Bounding an observable with 2-RDM conditions: one C=C bond and one lone pair of 1-azabutadiene with its C1–C2 bond stretched to 2.25 Å

1-azabutadiene (C₃H₅N, SMILES C=CC=N, with its heavy atoms numbered from the left), with its C1–C2 bond stretched from 1.33 to 2.25 Å. We keep 6 electrons in 5 localized RHF/6-31G orbitals, and freeze the other 24. Filled in the mean field: 1 = σ(C1–C2), 2 = sp(N), 3 = π(C1–C2). Empty: 4 = π*(C1–C2), 5 = σ*(C1–C2).

H = Σ h_pq E_pq + ½ Σ (pq|rs)(E_pq E_rs − δ_qr E_ps), where E_pq = a_p†a_q + b_p†b_q, and a and b annihilate up and down electrons. Our bounds are for this finite model, defined by these rounded integrals, with h_pq = h_qp, (pq|rs) = (qp|rs) = (rs|pq) and all others zero. All energies are in millihartree.
h11 = −2014, h22 = −1884, h33 = −1761, h44 = −1607, h55 = −1754, h12 = −29, h15 = 96, h25 = 26, h34 = 67
(11|11) = 550, (11|22) = 139, (11|33) = 336, (11|44) = 441, (11|55) = 460, (22|22) = 739, (22|33) = 189, (22|44) = 140, (22|55) = 175, (33|33) = 416, (33|44) = 302, (33|55) = 425, (44|44) = 493, (44|55) = 369, (55|55) = 562
(12|12) = 1, (13|13) = 21, (14|14) = 40, (15|15) = 126, (23|23) = 2, (24|24) = 3, (25|25) = 7, (34|34) = 87, (35|35) = 21, (45|45) = 19
(11|12) = −3, (11|15) = 73, (11|25) = −26, (11|34) = 48, (22|12) = −4, (22|15) = −25, (22|25) = 47, (22|34) = −36, (33|12) = 8, (33|15) = −65, (33|25) = −17, (33|34) = −74, (44|12) = −5, (44|15) = 87, (44|25) = −18, (44|34) = 83, (55|12) = 8, (55|15) = −62, (55|25) = −29, (55|34) = −48
(12|15) = −11, (12|25) = −1, (12|34) = −7, (13|14) = 18, (13|23) = 2, (13|24) = −2, (13|35) = −10, (13|45) = 17, (14|23) = −1, (14|24) = −2, (14|35) = 11, (14|45) = 20, (15|25) = 3, (15|34) = 81, (23|24) = −2, (23|35) = −3, (23|45) = 1, (24|35) = 1, (24|45) = −2, (35|45) = −5

We want two-sided bounds on A = E43, the one-electron density matrix element between π(C1–C2) and π*(C1–C2), in the lowest singlet. Which conditions matter for it? The variational 2-RDM (two-electron reduced density matrix) lower bound, or bootstrap, is a semidefinite program. Its unknowns are the one- and two-body moments (expectation values), and it minimizes ⟨H⟩ under conditions that the true state meets. The moments that it finds, the minimizer, need not be those of any state. They can be taken real, and averaged over spin rotations and the changes of orbitals' signs that leave H unchanged. We start with the sum rules ⟨N⟩ = 6, ⟨E_pq N⟩ = 6⟨E_pq⟩ and ⟨S²⟩ = 0, and with ⟨O†O⟩ ≥ 0 for every O that removes two electrons (the P condition), adds two (Q) or moves one (G). To bound A, we minimize ⟨A⟩ or ⟨−A⟩ instead, with the ceiling ⟨H⟩ ≤ −7105.74, which is just above the energy of the trial state. At each step we try further conditions, going on to larger ones, up to a limit, if none gains much. We shortlist them by their results, and from that list keep the cheapest that narrows the range at least two thirds as much as the best. Tables also give the gain in the energy bound.

For orbital 1, say, α1 = a1†a1, β1 = b1†b1, α1′ = 1 − α1, n1 = E11, m1 = 2 − n1, S1 is its spin, and z1, s1 and d1 project on zero, single and double occupation. A configuration lists the number of electrons in each orbital. We compare with a trial state, here the lowest singlet eigenvector, at −7105.751. Its main configurations, with their weights rounded down, are 22200 61.8%, 22110 16.8%, 12111 9.4%, 22020 6.0%, 12201 3.0%, 02202 1.0%. Numbers are computed in floating point unless they are called proved. Proved bounds are rounded outwards. Unproved energies and gains can be off by 1 in their last digit, as we round them so that they add up. Working uses the printed numbers, an expectation value given without working uses the unrounded moments, and a 0 may be a small number rounded.

The trial state has ⟨A⟩ = 0.3518. Adding λA to H, made Hermitian, would change its energy by λ⟨A⟩ − ½χλ² to second order, with χ = 1.32 per hartree. So actual states with a small extra energy g can shift ⟨A⟩ by about √(2χg). P, Q and G bound the energy by −7111.403, which is g = 5.663 below the ceiling, and that suggests a range of ±0.1223. Diagonalizing H + λA for all λ shows that actual singlet states within that g shift it by −0.1209 and +0.1243 at most.

Step 1. The range is 0.2359 to 0.4793, a width of 0.2434. We always look at the end that is further from the trial state's value. Here that is the upper end, the minimizer of ⟨−A⟩. We show a few of the moments, rounded, in units of 10⁻⁴. We mostly pick ones that differ a lot from the trial state's, or that A or a test below depends on.
moment | meaning | trial state | minimizer
d4 | π*(C1–C2) doubly occupied | 726 | 336
m1n5 | holes in σ(C1–C2) times electrons in σ*(C1–C2) | 2074 | 2344
S3·S4 | spin correlation of π(C1–C2) and π*(C1–C2) | −1781 | −2380
E43 | an electron from π(C1–C2) to π*(C1–C2) | 3518 | 4793
E51 | an electron from σ(C1–C2) to σ*(C1–C2) | −3231 | −3627
E43² | a pair from π(C1–C2) to π*(C1–C2) | −4299 | −2824
E51E43 | electrons from σ(C1–C2) to σ*(C1–C2) and from π(C1–C2) to π*(C1–C2) | −3652 | −4900
Against the trial state, the minimizer changes the terms of H that move no electrons by +5.98. Among the others, it saves most on moving two electrons from σ(C1–C2) and π(C1–C2) to π*(C1–C2) and σ*(C1–C2) (−17.80).

In the first two steps we search separately for broken equations ⟨[H, E_pq]⟩ = 0, and may reserve a numbered test for one of them, even if other kinds of test promise more. To find the other numbered tests, we scan thousands of simple inequalities at the minimizer, and pick a few that it breaks, favouring short ones with a large estimated gain.

(1) An eigenstate's energy doesn't change to first order when π*(C1–C2) is rotated into π(C1–C2), so ⟨[H, E34]⟩ = 0. We write out the commutator's largest terms, with the moments as plain numbers, and add the others last.
⟨[H, E34]⟩ = ⟨−306 E43 − 296 E51 + 314 S3·S4 − 152 E51E43 − 157 E43² + 78.5 m3n4 − 82 n4 + …⟩ = −306(0.4793) − 296(−0.3627) + 314(−0.238) − 152(−0.49) − 157(−0.2824) + 78.5(0.4689) − 82(0.4019) + (−66.63) ≈ −58, which is impossible.

Erdahl's T1 condition is ⟨O†O + OO†⟩ ≥ 0 for any sum O of products of three annihilators. The three-body terms cancel.
(2) This tests the amplitude for moving two electrons from π(C1–C2) and π*(C1–C2) to σ(C1–C2) and σ*(C1–C2) with the T1 operators u = a1a5b5 and v = a3a4b5, writing (u,v) for ⟨u†v + vu†⟩.
(u,u) = ⟨α1α5β5 + α1′α5′β5′⟩ = ⟨α1′ − α1′α5 − α1′β5 + α5β5⟩ = 953 − 910 − 262 + 218 = −1, which is already impossible
(v,v) = ⟨α3α4β5 + α3′α4′β5′⟩ = ⟨α3′ − α3′α4 − α3′β5 + α4β5⟩ = 2009 − 1966 − 433 + 478 = 88
(u,v) = ⟨a1†a5†a4a3⟩ = −43
For O = 2u + v, (O,O) = 4(−1) + 88 + 4(−43) = −88, which is impossible. The trial state gives 20.

T2 is like T1, but for products of a creator followed by two annihilators. Three sets in braces give the orbitals for each of O's three factors. Doublet or quartet limits O to that spin. The Brillouin conditions are ⟨[H, E_pq]⟩ = 0, which holds in any eigenstate.
A condition's cost is its number of Lagrange multipliers: one for an equation or inequality, and r(r + 1)/2 for each spin block with r rows, which makes 1000 for P, Q and G.
To search for good orbitals for a type of condition, we estimate the gains of many choices for the end that we look at, solve with up to three of the most promising, and list the best for that end. Other candidates may just take the orbitals of a numbered test. In all we solve with 13 conditions, and list 7.
condition | cost | energy gain | least ⟨A⟩ | greatest ⟨A⟩ | width
(1) alone | 1 | 0.000 | 0.2577 | 0.4446 | 0.1869
(2) with any coefficients | 3 | 0.312 | 0.2396 | 0.4749 | 0.2353
Brillouin conditions | 10 | 0.000 | 0.2607 | 0.4298 | 0.1691
T1 on {5}{1,3}{4,5} | 24 | 0.543 | 0.2482 | 0.4747 | 0.2265
quartet T2 on {1,3,4}†{3,5}{4,5} | 45 | 2.332 | 0.2565 | 0.4566 | 0.2001
T1 on {3,4}{3,4}{1,4,5} | 58 | 2.172 | 0.2663 | 0.4576 | 0.1913
doublet T1 on {3}{1,3,5}{1,4,5} | 66 | 2.835 | 0.2696 | 0.4473 | 0.1777
The Brillouin conditions close 0% of the energy gap, but 31% of the range. We keep (1) alone.

Step 2. We look at the lower end, the minimizer of ⟨A⟩.
moment | meaning | trial state | minimizer
d4 | π*(C1–C2) doubly occupied | 726 | 1070
z1 | σ(C1–C2) empty | 197 | 289
m3n4 | holes in π(C1–C2) times electrons in π*(C1–C2) | 5532 | 6748
E43 | an electron from π(C1–C2) to π*(C1–C2) | 3518 | 2577
E51 | an electron from σ(C1–C2) to σ*(C1–C2) | −3231 | −2736
With K = n4 + n5 electrons excited, ⟨K(K − 1)⟩/⟨K⟩ would be 1 for double excitations alone. It is 0.77 in the trial state and 0.97 in the minimizer, whose excitations come in larger bunches.

(3) This tests the amplitude for moving two electrons from σ(C1–C2) and π*(C1–C2) to π(C1–C2) and σ*(C1–C2) with the T1 operators u = b1a3a4, v = a3b3a5 and w = a1a3b4.
(u,u) = ⟨β1α3α4 + β1′α3′α4′⟩ = ⟨α4 + β1′α3′ − β1′α4 − α3′α4⟩ = 2312 + 573 − 544 − 2276 = 65
(v,v) = ⟨α3β3α5 + α3′β3′α5′⟩ = ⟨α5 + α3′β3′ − α3′α5 − β3′α5⟩ = 865 + 1056 − 321 − 533 = 1067
(w,w) = ⟨α1α3β4 + α1′α3′β4′⟩ = ⟨β4 + α1′α3′ − α1′β4 − α3′β4⟩ = 2312 + 286 − 544 − 1098 = 956
(u,v) = ⟨−a5†b3†b1a4⟩ = 378
(u,w) = ⟨−a1†b4†b1a4⟩ = 221
(v,w) = ⟨a5†b3†b4a1⟩ = 68
For O = 6u − 2v − w, (O,O) = 36(65) + 4(1067) + 956 − 24(378) − 12(221) + 4(68) = −3888, which is impossible. The trial state gives 583.

(4) The spin of σ(C1–C2) can't pair fully with π(C1–C2) and σ*(C1–C2) at once. They have spin j ≤ 1, and its product with a spin ½ is at least −(j + 1)/2. So S1·(S3 + S5) ≥ −s1.
⟨s1 + S1·S3 + S1·S5⟩ = 1150 + (−430) + (−764) = −44, which is impossible. The trial state gives 95.

We can ask that a few orbitals have a positive reduced density matrix, with only the electron numbers and spins that the other orbitals can complete. Its higher moments are new unknowns, shared with any other condition on those orbitals.
We solve with 13 conditions, and list 7.
condition | cost | energy gain | least ⟨A⟩ | greatest ⟨A⟩ | width
Brillouin conditions | 10 | 0.000 | 0.2607 | 0.4298 | 0.1691
T1 on {3}{1,3}{4,5} | 24 | 0.716 | 0.2751 | 0.4424 | 0.1673
T2 on {1,5}†{3}{3,4} | 24 | 1.554 | 0.2798 | 0.4376 | 0.1578
T1 on {3}{1,5}{3,4} | 24 | 2.023 | 0.2849 | 0.4319 | 0.1470
(4) for every choice of orbitals | 30 | 0.000 | 0.2607 | 0.4446 | 0.1839
quartet T2 on {1,3,4,5}†{1,5}{4,5} | 78 | 3.463 | 0.2958 | 0.4160 | 0.1202
density matrix of {3,4,5} | 91 | 2.588 | 0.2895 | 0.4327 | 0.1432
The Brillouin conditions close 0% of the energy gap, and 10% of the range. We keep quartet T2 on {1,3,4,5}†{1,5}{4,5}.

Step 3. We look at the upper end, the minimizer of ⟨−A⟩.
moment | meaning | trial state | minimizer
m3 | holes in π(C1–C2) | 4112 | 3709
m1n4 | holes in σ(C1–C2) times electrons in π*(C1–C2) | 1356 | 1213
S1·S5 | spin correlation of σ(C1–C2) and σ*(C1–C2) | −772 | −969
E43 | an electron from π(C1–C2) to π*(C1–C2) | 3518 | 4160
E51E43 | electrons from σ(C1–C2) to σ*(C1–C2) and from π(C1–C2) to π*(C1–C2) | −3652 | −4494

(5) This tests the amplitude for moving two electrons from π(C1–C2) and π*(C1–C2) to σ(C1–C2) and σ*(C1–C2) with the T2 operators u = b1†a3a4 and v = b1†a1a5.
(u,u) = ⟨β1′α3α4 + β1α3′α4′⟩ = ⟨α3′ − β1′α3′ + β1′α4 − α3′α4⟩ = 1854 − 426 + 378 − 1800 = 6
(v,v) = ⟨α1β1′α5 + α1′β1α5′⟩ = ⟨α1′ − α1′β1′ − α1′α5 + β1′α5⟩ = 946 − 192 − 886 + 241 = 109
(u,v) = ⟨a1†a5†a4a3⟩ = −48
For O = 2u + v, (O,O) = 4(6) + 109 + 4(−48) = −59, which is impossible. The trial state gives 19.9.

T2′ extends T2 by letting each of its two squares add its own single annihilators, on any of the same orbitals, to O. Braces limit O to some orbitals.
We solve with 28 conditions, and list 10. From a long list like this one we also drop some at random, but never the best of all for that end.
condition | cost | energy gain | least ⟨A⟩ | greatest ⟨A⟩ | width
Brillouin conditions | 10 | 0.032 | 0.2986 | 0.4063 | 0.1077
T2 on {1}†{1,3}{4,5} | 46 | 0.102 | 0.2962 | 0.4141 | 0.1179
quartet T2 on {3,4}†{1,4,5}{3,4,5} | 78 | 0.177 | 0.2977 | 0.4100 | 0.1123
T2′ on {1,2} | 81 | 0.000 | 0.2958 | 0.4160 | 0.1202
T1 on {1,3,4,5} | 220 | 0.537 | 0.3060 | 0.4066 | 0.1006
quartet T2 on {1,3,4}†{1,3,4,5}{2,3,4,5} | 465 | 0.327 | 0.3012 | 0.4082 | 0.1070
T2′ on {1,3,4} | 606 | 0.208 | 0.2981 | 0.4111 | 0.1130
all of T1 | 875 | 0.592 | 0.3070 | 0.4059 | 0.0989
T2 on {1,3,4,5} | 2380 | 1.396 | 0.3189 | 0.3891 | 0.0702
T2′ on {1,3,4,5} | 2928 | 1.491 | 0.3210 | 0.3867 | 0.0657
We keep T2 on {1,3,4,5}.

For comparison, we add whole conditions to P, Q and G in place of ours.
condition | cost | energy gap | width | width with the Brillouin conditions too
all of T1 | 875 | 1.597 | 0.1317 | 0.0889
all of T2′ | 10455 | 0.655 | 0.0845 | 0.0575

For the conditions that we kept, the Lagrange multipliers write A and −A as constants plus terms with nonnegative expectation values (sum-of-squares certificates, too long to print). Rounding them and the trial state, checking in exact arithmetic and rounding the result outwards proves 0.3189 ≤ ⟨A⟩ ≤ 0.3891.